A correlation in the repulsive lattice gas on the simple cubic lattice

The infinite simple cubic lattice has a site at each integer (x,y,z). Bonds join sites that differ by (1,0,0), (0,1,0) or (0,0,1). Each site holds n = 0 or 1 particles. The Boltzmann weight has a factor (2/5)^(nᵢnⱼ) for each bond and (3/2)^nᵢ for each site. Bound ⟨nᵢnⱼ⟩ on sites (0,0,0) and (0,0,1), averaged over the lattice's symmetries, in any periodic Gibbs state.

Bounds are rounded outwards (lower ones down, upper ones up), and the gaps between them come from the printed numbers.

Averaging over lattice symmetries keeps a state Gibbs. In a Gibbs state any finite set of free sites has Boltzmann probabilities given its boundary (the Dobrushin–Lanford–Ruelle equations), but the boundary's distribution is unknown. So any quantity's average lies between its least and greatest conditional mean, and terms that average to zero by symmetry may be added to it first. The tables give these conditional means, with one boundary state for each distinct row of means, and in each ⟨X⟩ is the wanted average.

Let site 0 = (0,0,0) be free, with the boundary 1 = (1,0,0), 2 = (−1,0,0), 3 = (0,1,0), 4 = (0,−1,0), 5 = (0,0,1), 6 = (0,0,−1). Take X = (n₀n₁ + n₀n₂ + n₀n₃ + n₀n₄ + n₀n₅ + n₀n₆)/6, Y = n₀ and V = (n₁ + n₂ + n₃ + n₄ + n₅ + n₆)/6. By symmetry ⟨Y⟩ = ⟨V⟩.
boundary | odds 0:1 | X | Y | V | X + (1/226)(Y − V) | X + (1/129)(Y − V)
000000 | 2:3 | 0 | 3/5 | 0 | 0.003 | 0.005
000001 | 5:3 | 1/16 | 3/8 | 1/6 | 0.063 | 397/6192
000011 | 25:6 | 2/31 | 6/31 | 1/3 | 0.064 | 0.063
000111 | 125:12 | 6/137 | 12/137 | 1/2 | 0.042 | 0.041
001111 | 625:24 | 16/649 | 24/649 | 2/3 | 0.022 | 0.020
011111 | 3125:48 | 40/3173 | 48/3173 | 5/6 | 0.009 | 0.006
111111 | 15625:96 | 0.0061 | 0.0061 | 1 | 0.0017 | −0.002
X + (1/226)(Y − V) is least at 111111, so ⟨X⟩ ≥ 0.0017. X + (1/129)(Y − V) is greatest at 000001, so ⟨X⟩ ≤ 397/6192.

Using every such identity gives a linear program for the boundary states' probabilities. Each row below adds one set of free sites, which replaces any that it contains. Gaps are relative to |⟨nᵢnⱼ⟩|, which is 0.0425 at the last row's midpoint.
region added | unknowns | ⟨nᵢnⱼ⟩ ≥ | ⟨nᵢnⱼ⟩ ≤ | gap | time
each single site | 10 | 0.002 | 0.064 | 146% | 0.03 s
(0,0,0), (0,0,1) | 123 | 0.026 | 0.057 | 73% | 0.08 s
(0,0,0), (0,0,1), (0,0,2) | 1,422 | 0.030 | 0.055 | 59% | 2 s

In row 2, the range is [9×10⁻⁵, 0.184] from one region and its own symmetries alone, [0.019, 0.123] with identities between single sites and [0.025, 0.057] with those between pairs. The largest shifts, in total variation, that each neighbour alone can cause in a site's distribution sum to as much as 6×9/40 = 1.35, so Dobrushin's criterion does not apply. With the weight (2/5)^(nᵢnⱼ) changed to w^(nᵢnⱼ), row 2 gives [0.002, 0.023] at w = 1/6, [0.007, 0.034] at w = 1/4, [0.082, 0.106] at w = 3/5 and [0.154, 0.166] at w = 3/4.